Barta's bound for the Heisenberg model on a 9-site fragment of the simple cubic lattice

For 9 spins 1/2, H = Σ Sᵢ·Sⱼ over 10 bonds: 1–2, 1–4, 2–5, 3–5, 4–5, 5–6, 5–7, 5–8, 6–9, 8–9. Bound the lowest energy E with total Sᶻ = 3/2, and the step from E to the lowest energy with Sᶻ = 5/2.

Bounds are rounded outwards (lower ones down, upper ones up) unless marked “about”. Errors and the step's range come from the printed bounds.

Rotating the sublattice {1,5,9} by π about z (Marshall) makes every exchange element −1/2, so E ≥ min Hψ/ψ for any ψ > 0 on the 84 configurations with 3 spins down. By Lieb–Mattis the ground state has spin (6 − 3)/2 = 3/2, so E is its energy. If a counts antiparallel bonds, ψ = 1 has Hψ/ψ = 2.5 − a. As a is at most 10 and averages 10×2×3×6/(9×8) = 5, −7.5 ≤ E ≤ −2.500.

Take ψ = tᵃ with t = 1.33. Exchanging an antiparallel bond's spins adds −½t^(the change in a) to the diagonal energy. The worst configuration at each a:
a | configurations | down spins of the worst | Hψ/ψ
10 | 1 | {1,5,9} | −2.5 − ½(4t⁻² + 2t⁻⁵ + 4t⁻⁶) ≥ −4.233
8 | 4 | {1,5,6} | −1.5 − ½(t² + 3t⁻² + 2t⁻³ + 2t⁻⁴) ≥ −3.978
7 | 4 | {1,3,5} | −1 − ½(4t⁻² + t⁻³ + 2t⁻⁴) ≥ −2.663
6 | 16 | {2,5,6} | −0.5 − ½(2t² + 2 + 2t⁻¹) ≥ −4.021
5 | 30 | {1,3,9} | −½(t⁵ + 4) ≥ −4.081
4 | 19 | {1,2,9} | 0.5 − ½(t⁶ + t² + 2) ≥ −4.152
3 | 8 | {1,2,3} | 1 − ½(t⁴ + t³ + t²) ≥ −2.626
2 | 2 | {1,2,4} | 1.5 − ½(2t⁴) ≥ −1.630
So E ≥ −4.233. Raising t worsens the row a = 4, and lowering it a = 10. Numerically, those values of a hold 6.9% and 43% of the true state's weight.

For comparison, H is the sum of the stars of 2 and 6 bonds around {1,5,9}, with the minima −(2 + 2)/4 and −(6 + 2)/4, so E ≥ −2×1 − 2 = −4.

The eigenvector certifies −3.82696 ≤ E ≤ −3.82695. Barta's and Rayleigh's bounds, each optimized, with parameters counted after symmetry and errors relative to that upper end:
  tᵃ (1 parameter): −4.214 (10%) and −3.475 (9.2%)
  a factor per bond and site (6 parameters): −3.922 (2.5%) and −3.763 (1.7%)
  + pairs at distance 2 (10 parameters): −3.868 (1.1%) and −3.82642 (0.014%)
  + all pairs (10 parameters): −3.868 (1.1%) and −3.82642 (0.014%)
Rayleigh's best t is about 1.559, and at its unrounded value Barta's bound is about −8.9.

With 2 spins down, such functions give [−2.54794, −2.54793]. So by them alone the step lies between −2.54794 + 3.82642 = 1.27848 and −2.54793 + 3.868 = 1.32007. That sector's eigenvector certifies [−2.54794, −2.54793], and the two eigenvectors narrow the difference to [1.27901, 1.27903].